Half molecule, half atom: a lower bound for masses 1, 1/2 and 1/2 and charges −1, −1 and 1

In the 3D continuum (ħ = 1), three particles with masses 1, 1/2 and 1/2 and charges −1, −1 and 1 have
H = p₁²/2 + p₂² + p₃² + 1/r₁₂ − 1/r₁₃ − 1/r₂₃.
E is the bottom of the spectrum at zero total momentum, with no exchange symmetry imposed.

Final and intermediate bounds are rounded outwards (lower ones down, upper ones up), with their coefficients and those of P rounded in the safe direction. Gaps come from the printed bounds.

1. The split. H is the sum of a molecule with 1 and 2 fixed and an atom with 3 fixed, so E is at least the sum of their lowest energies:
H′ = p₃² + 0.64(1.05/r₁₂ − 1/r₁₃ − 1/r₂₃),
H″ = p₁²/2 + p₂² + 0.328/r₁₂ − 0.36/r₁₃ − 0.36/r₂₃.
By scaling, H′ is at least (1/2)·0.64² times the least value of ε + 1.05/R, where ε is the lowest level of h = −∇²/2 − 1/r₁ − 1/r₂ with centres R apart.

2. The molecule at a few distances. Put ξ = (r₁ + r₂)/R, η = (r₂ − r₁)/R, x = η² and ψ = (ξ + c)^σ·e^(−pξ)P(x), with σ = 2R/(2p) − 1. Then hψ/ψ + 2p²/R² = (GP/P − f)/(2r₁r₂), where y = 1/(ξ + c),
f = σ[2pc + σ + 1 − 2(p(c² − 1) + cσ)y + (σ − 1)(c² − 1)y²] and GP = (1 − x)(p²P − 2P′ − 4xP″) + 4xP′.
By Barta's inequality, P > 0 and GP ≥ P·max f prove that h is at least −2p²/R². P comes from the power series, and a polynomial is nonnegative on [0, 1] if its coefficients' running sums are.
R = 1.2, p = 0.997: σ = 2.4/1.994 − 1 ≈ 0.20361, and c = 0.92 gives f ≤ 0.6186 − 0.0139y + 0.0250y² ≤ 0.6186 for 0 < y ≤ 1/1.92. P = 1 + 0.187x has GP − 0.6186P = 0.001409 + 0.198192483x − 0.185879683x² ≥ 0. So R²ε ≥ −1.988018.
R = 2.3, p = 1.66: σ = 4.6/3.32 − 1 ≈ 0.38554, and c = 0.9 gives f ≤ 1.687 − 0.024y + 0.046y² ≤ 1.688 for 0 < y ≤ 1/1.9. P = 1 + 0.53x + 0.08x² has GP − 1.688P = 0.0076 + 0.030228x + 0.22494x² − 0.220448x³ ≥ 0. So R²ε ≥ −5.5112.
R = 4.7, p = 2.88: σ = 9.4/5.76 − 1 ≈ 0.63194, and c = 0.9 gives f ≤ 4.308 − 0.027y + 0.045y² ≤ 4.308 for 0 < y ≤ 1/1.9. P = 1 + 1.99x + 0.96x² + 0.21x³ has GP − 4.308P = 0.0064 + 0.058536x + 0.221088x² + 1.69452x³ − 1.741824x⁴ ≥ 0. So R²ε ≥ −16.5888.
R = 9, p = 4.99: σ = 18/9.98 − 1 ≈ 0.80361, and c = 0.92 gives f ≤ 8.828 + 0.044y + 0.025y² ≤ 8.858 for 0 < y ≤ 1/1.92. P = 1 + 8.021x + 12.65x² + 8.543x³ + 3.23x⁴ + 0.796x⁵ has GP − 8.858P = 0.0001 + 0.0995841x − 0.0811371x² − 0.0126047x³ + 0.0144287x⁴ + 19.9021886x⁵ − 19.8204796x⁶ ≥ 0. So R²ε ≥ −49.8002.

3. Between them. R²ε is concave, since in units of R the operator R²h is linear in R. So it lies above its chords, and for U = ε + 1.05/R:
R ≤ 0.75: the united atom gives R²ε ≥ −2R², and U ≥ −0.6.
0.75 to 1.2: R²ε ≥ 0.313 − 1.918R, so U ≥ 0.313/R² − 0.868/R ≥ −0.601, with the minimum at R = 0.75.
1.2 to 2.3: R²ε ≥ 1.855 − 3.203R, so U ≥ 1.855/R² − 2.153/R ≥ −0.625, with the minimum at R ≈ 1.72.
2.3 to 4.7: R²ε ≥ 5.105 − 4.616R, so U ≥ 5.105/R² − 3.566/R ≥ −0.623, with the minimum at R ≈ 2.86.
4.7 to 9: R²ε ≥ 19.714 − 7.724R, so U ≥ 19.714/R² − 6.674/R ≥ −0.565, with the minimum at R ≈ 5.91.
R ≥ 9: ε rises with R (Lieb and Simon), so U ≥ −49.8002/9² ≥ −0.615.
So H′ ≥ −(1/2)·0.64²·0.625 = −0.128.

4. The atom. Without 0.328/r₁₂ the ground state is exp(−0.36r₁₃ − 0.18r₂₃), at −0.0648 − 0.0324 = −0.0972, and the next level is 0.0243 higher. The bare ground state has ⟨r₁₂⟩ = 3/0.72 + 3/0.36 − (3·0.36² + 7·0.36·0.18 + 3·0.18²)/(2·0.54³) ≤ 9.517, so by Cauchy–Schwarz 0.328/r₁₂ is at least 0.328/9.517 times its projector. That lifts this one state and leaves the next level where it is.
H″ ≥ −0.0972 + min(0.328/9.517, 0.0243) = −0.0729. Together, E ≥ −0.128 − 0.0729 = −0.2009.

5. Bazley's bound on the whole of H. With p₃² dropped, the bare state exp(−r₁₃ − r₂₃/2) has ⟨r₁₂⟩ = 185/54, and the same projection gives E ≥ −3/4 + min(1/(185/54), 3/16) = −0.5625.

6. A trial state. Any state's mean energy bounds E from above. Put r₁₂ = x + y, r₁₃ = x + z, r₂₃ = y + z, with volume r₁₂r₁₃r₂₃ dx dy dz. For the weight exp(−αx − βy − γz), let Π = αβγ. In units of 1/Π³, the overlap (the integral of 1) is 2(α + β + γ)(αβ + αγ + βγ) − 4Π, and the integral of 1/r₁₂ is 2α²β² + (α + β + γ)Π. By parts, ψ = e^(−F) has ⟨p²⟩ = ⟨∇²F⟩/2. Take ψ = exp(−6r₁₃ − r₂₃/2).
ψ² has (α, β, γ) = (12, 1, 13), Π = 156 and overlap 2·26·181 − 4·156 = 8788. 1/r₁₂ gives 2·12² + 4056 = 4344, 1/r₁₃ gives 2·156² + 4056 = 52728 and 1/r₂₃ gives 2·13² + 4056 = 4394.
Then p₁² gives 6·52728 = 316368, p₂² gives (1/2)·4394 = 2197 and p₃² gives 6·52728 + (1/2)·4394 = 318565. The kinetic energy is (1/2)·316368 + 2197 + 318565 = 478946 and the net attraction is −4344 + 52728 + 4394 = 52778.
Multiplying the exponents by λ gives ⟨H⟩ ≤ 54.5λ² − 6.0056λ. At λ ≈ 0.05510, E ≤ −6.0056²/(4·54.5) ≤ −0.1654. That fails to prove binding: an atom with the other particle far away does better, E ≤ −1/6 ≤ −0.1666.

Result: −0.2009 ≤ E ≤ −0.1666. Relative to the separate atom's binding, 0.1666, the gaps are 20.6% (molecule plus atom) and 238% (Bazley).

Second case. Three particles with masses 1, 1/2 and 1/2 and charges −1, −1 and 5/4 have
H = p₁²/2 + p₂² + p₃² + 1/r₁₂ − 5/(4r₁₃) − 5/(4r₂₃).

1. The split.
H′ = p₃² + 0.8(1.05/r₁₂ − 1/r₁₃ − 1/r₂₃),
H″ = p₁²/2 + p₂² + 0.16/r₁₂ − 0.45/r₁₃ − 0.45/r₂₃.
By scaling, H′ is at least (1/2)·0.8² times the least value of ε + 1.05/R, where ε is the lowest level of h = −∇²/2 − 1/r₁ − 1/r₂ with centres R apart.

2. The molecule at a few distances.
R = 1.2, p = 0.997: σ = 2.4/1.994 − 1 ≈ 0.20361, and c = 0.92 gives f ≤ 0.6186 − 0.0139y + 0.0250y² ≤ 0.6186 for 0 < y ≤ 1/1.92. P = 1 + 0.187x has GP − 0.6186P = 0.001409 + 0.198192483x − 0.185879683x² ≥ 0. So R²ε ≥ −1.988018.
R = 2.2, p = 1.61: σ = 4.4/3.22 − 1 ≈ 0.36646, and c = 0.9 gives f ≤ 1.563 − 0.017y + 0.045y² ≤ 1.567 for 0 < y ≤ 1/1.9. P = 1 + 0.51x + 0.08x² has GP − 1.567P = 0.0051 + 0.030701x + 0.360037x² − 0.207368x³ ≥ 0. So R²ε ≥ −5.1842.
R = 4.9, p = 2.98: σ = 9.8/5.96 − 1 ≈ 0.64430, and c = 0.9 gives f ≤ 4.516 − 0.017y + 0.044y² ≤ 4.520 for 0 < y ≤ 1/1.9. P = 1 + 2.18x + 1.14x² + 0.28x³ has GP − 4.520P = 0.0004 + 0.025272x + 0.011584x² + 2.857256x³ − 2.486512x⁴ ≥ 0. So R²ε ≥ −17.7608.
R = 8.2, p = 4.62: σ = 16.4/9.24 − 1 ≈ 0.77489, and c = 0.9 gives f ≤ 7.820 + 0.280y + 0.034y² ≤ 7.977 for 0 < y ≤ 1/1.9. P = 1 + 6.6x + 8.8x² + 5.1x³ + 1.7x⁴ has GP − 7.977P = 0.1674 + 0.88044x − 0.23992x² − 0.65698x³ + 36.26814x⁴ − 36.28548x⁵ ≥ 0. So R²ε ≥ −42.6888.

3. Between them.
R ≤ 0.75: the united atom gives R²ε ≥ −2R², and U ≥ −0.6.
0.75 to 1.2: R²ε ≥ 0.313 − 1.918R, so U ≥ 0.313/R² − 0.868/R ≥ −0.601, with the minimum at R = 0.75.
1.2 to 2.2: R²ε ≥ 1.848 − 3.197R, so U ≥ 1.848/R² − 2.147/R ≥ −0.624, with the minimum at R ≈ 1.72.
2.2 to 4.9: R²ε ≥ 5.063 − 4.658R, so U ≥ 5.063/R² − 3.608/R ≥ −0.643, with the minimum at R ≈ 2.81.
4.9 to 8.2: R²ε ≥ 19.253 − 7.554R, so U ≥ 19.253/R² − 6.504/R ≥ −0.550, with the minimum at R ≈ 5.92.
R ≥ 8.2: ε rises with R (Lieb and Simon), so U ≥ −42.6888/8.2² ≥ −0.635.
So H′ ≥ −(1/2)·0.8²·0.643 ≥ −0.2058.

4. The atom. Without 0.16/r₁₂ the ground state is exp(−0.45r₁₃ − 0.225r₂₃), at −0.10125 − 0.050625 = −0.151875, and the next level is 243/6400 higher. The bare ground state has ⟨r₁₂⟩ = 3/0.9 + 3/0.45 − (3·0.45² + 7·0.45·0.225 + 3·0.225²)/(2·0.675³) ≤ 7.614, so by Cauchy–Schwarz 0.16/r₁₂ is at least 0.16/7.614 times its projector.
H″ ≥ −0.151875 + min(0.16/7.614, 243/6400) ≥ −0.1309. Together, E ≥ −0.2058 − 0.1309 = −0.3367.

5. Bazley's bound on the whole of H. With p₃² dropped, the bare state exp(−5r₁₃/4 − 5r₂₃/8) has ⟨r₁₂⟩ = 74/27, and the same projection gives E ≥ −75/64 + min(1/(74/27), 75/256) = −225/256 ≥ −0.8790.

6. A trial state. Take ψ = exp(−7r₁₃/2 − r₂₃).
ψ² has (α, β, γ) = (7, 2, 9), Π = 126 and overlap 2·18·95 − 4·126 = 2916. 1/r₁₂ gives 2·14² + 2268 = 2660, 1/r₁₃ gives 2·63² + 2268 = 10206 and 1/r₂₃ gives 2·18² + 2268 = 2916.
Then p₁² gives (7/2)·10206 = 35721, p₂² gives 2916 and p₃² gives (7/2)·10206 + 2916 = 38637. The kinetic energy is (1/2)·35721 + 2916 + 38637 = 118827/2 and the net attraction is −2660 + (5/4)·10206 + (5/4)·2916 = 27485/2.
Multiplying the exponents by λ gives ⟨H⟩ ≤ 20.375λ² − 4.7127λ. At λ ≈ 0.1156, E ≤ −4.7127²/(4·20.375) ≤ −0.2725.

Result: −0.3367 ≤ E ≤ −0.2725. Relative to the trial state's total binding, 0.2725, the gaps are 23.6% (molecule plus atom) and 223% (Bazley). A large basis gives −0.2826 (uncertified), 0.0541 above the lower bound and 0.0101 below the upper.